Relaxation of a shock in a biased exclusion process with up to 3 particles a site

A particle hops from a site with a to a neighbour with b at rate u(a)v(b) times 2/3 to the right and 1/3 to the left, where u(1…3) = 1, 1, 2 and v(0…2) = 2, 2, 1. Detailed balance makes minus the generator similar to a symmetric H = Σhᵢ on the infinite chain. Bound Δ, the infimum of its positive spectrum over finite changes to the empty chain, the full chain and the kink that is empty on the left and full on the right.

All bounds are rounded outwards (lower ones down, upper ones up). The percentage width comes from the printed bounds, as does the percentage after “more than”, which is rounded up.

By occupations, minus the generator has these nonzero blocks on one bond:
01 10 (and 1 more with this spectrum): [[2,−2], [−4,4]]/3, eigenvalues 0, 2
02 11 20: [[2,−2,0], [−4,6,−2], [0,−4,4]]/3, characteristic polynomial x(9x² − 36x + 28), eigenvalues 0, (6 − 2√2)/3, (6 + 2√2)/3
03 12 21 30: [[4,−4,0,0], [−2,4,−2,0], [0,−4,5,−1], [0,0,−8,8]]/3, characteristic polynomial x(9x³ − 63x² + 136x − 88), eigenvalues 0, 1.20, 2.39, 3.41
13 22 31: [[4,−4,0], [−2,3,−1], [0,−8,8]]/3, characteristic polynomial x(9x² − 45x + 52), eigenvalues 0, (15 − √17)/6, (15 + √17)/6
The largest eigenvalue of any block is at most 7/2. The slowest blocks on two bonds are
001 010 100 (and 1 more with this spectrum): [[2,−2,0], [−4,6,−2], [0,−4,4]]/3, characteristic polynomial x(9x² − 36x + 28), eigenvalues 0, (6 − 2√2)/3, (6 + 2√2)/3
002 011 020 101 110 200: [[2,−2,0,0,0,0], [−4,8,−2,−2,0,0], [0,−4,6,0,−2,0], [0,−4,0,6,−2,0], [0,0,−4,−4,10,−2], [0,0,0,0,−4,4]]/3, eigenvalues 0, 2/3, 4/3, 2, 10/3, …
3 particles: eigenvalues 0, 0.676, 1.42, 1.84, 2.20, …
4 particles: eigenvalues 0, 0.710, 1.56, 1.86, 2.27, …
5 particles: eigenvalues 0, 0.712, 1.48, 1.97, 2.40, …
6 particles: eigenvalues 0, 0.750, 1.58, 2.25, 2.45, …
133 223 232 313 322 331: [[4,−4,0,0,0,0], [−2,5,−2,−1,0,0], [0,−4,6,0,−2,0], [0,−8,0,12,−4,0], [0,0,−4,−2,7,−1], [0,0,0,0,−8,8]]/3, characteristic polynomial x(x − 2)(27x⁴ − 324x³ + 1353x² − 2280x + 1232), eigenvalues 0, 1.02, 2, 2.75, 3.31, …

Upper bounds. A lone particle or hole has the band w(1 − (2√2/3)cos k), with w = 2, so Δ ≤ 0.11439. A kink's sector has exactly one zero mode, so by min–max the second level of any truncation is at least Δ. The configurations …00233…, …001133…, …003233…, …0010133…, …002033…, …0012233…, …0033233… give [[4,−2,−2,0,0,0,0], [−4,12,0,−2,−2,−4,0], [−4,0,10,0,0,−4,−2], [0,−4,0,12,0,0,0], [0,−4,0,0,10,0,0], [0,−2,−2,0,0,11,0], [0,0,−4,0,0,0,10]]/3, whose lowest level is about 0.504 and whose second is at most 2.42. A droplet, a few particles in the empty chain or holes in the full one, has no zero mode, so its first level counts. It is taken up to translation, at k = 0. Keeping more and more configurations:
sector of | configurations kept | Δ ≤ | seconds, including any abandoned larger truncations
…0033… | 5, 22, 198 | 2.10, 1.21, 0.624 | 0.9
…00133… | 7, 27, 232 | 2.02, 1.28, 0.631 | 0.8
…00233… | 7, 27, 232 | 2.42, 1.22, 0.585 | 0.8
…00200… | 3, 5, 9, 15, 31 | 0.540, 0.340, 0.255, 0.231, 0.223 | 0.05
…00300… | 6, 15, 45, 120, 496 | 0.977, 0.549, 0.380, 0.336, 0.324 | 1
…003100… | 10, 31, 122, 441 | 1.47, 0.822, 0.536, 0.448 | 1
…33133… | 3, 5, 9, 15, 31 | 0.787, 0.410, 0.277, 0.242, 0.230 | 0.04
…33033… | 6, 15, 45, 120, 496 | 1.46, 0.724, 0.436, 0.364, 0.340 | 1
…330233… | 10, 31, 122, 441 | 1.97, 1.13, 0.660, 0.508 | 1

Lower bounds. Let εₘ be the least nonzero level of m consecutive terms with open ends. Terms more than 1 apart commute, so their products are ≥ 0, and ‖h‖ ≤ 7/2. Squaring the block and adding its translates, as Knabe did, then gives Δ ≥ (mεₘ − 7/2)/(m − 1), which no length below makes positive. More flexibly, a semidefinite program makes Σᵢⱼhᵢhⱼ/(m − |i − j|) − γΣhᵢ/m + Y⊗1 − 1⊗Y ≥ 0 on the block, where Y acts on the excited states of m − 1 terms, within each class of strings that they connect. Over all translates Y cancels and only distant products are missing, so H² ≥ γH and Δ ≥ γ.
m | largest matrix | εₘ ≥ | particles in it | unknowns in Y | γ | seconds
2 | 12 | 2/3 | 2 | 14 | 0.100 | 0.04
3 | 44 | 0.4707 | 5 | 258 | 0.1128 | 0.2
4 | 155 | 0.3604 | 8 | 3918 | 0.11404 | 19
5 | 580 | 0.2909 | 11 | – | not run | 1

What mattered at m = 3. Each version of that inequality is limited by a worst block state (uncertified), whose products at distance 0, 1, … add up to about the best γ, in units of its energy. With Y = 0 it has 31, 48, 21% of its energy on successive terms, whereas Y forces equal shares.
version | % of its energy in the leading parts of h, by particles n on the bond | products by distance | γ
Y = 0 | n = 5: 39, n = 4: 39, n = 3: 22 | 1.771, −1.854, 0.004 | none
no products beyond distance 1 | n = 5: 45, n = 1: 26, n = 3: 10, n = 4: 10, the rest: 9 | 1.835, −1.724 | 0.1100
full | n = 5: 51, n = 1: 31, n = 4: 6, n = 3: 6, the rest: 6 | 1.893, −1.781, 0.001 | 0.1128

So 0.11404 ≤ Δ ≤ 0.11439, a width of 0.31% of the upper bound. No kink or droplet has a positive level more than 0.31% below the lower of the lone particle's and hole's bands.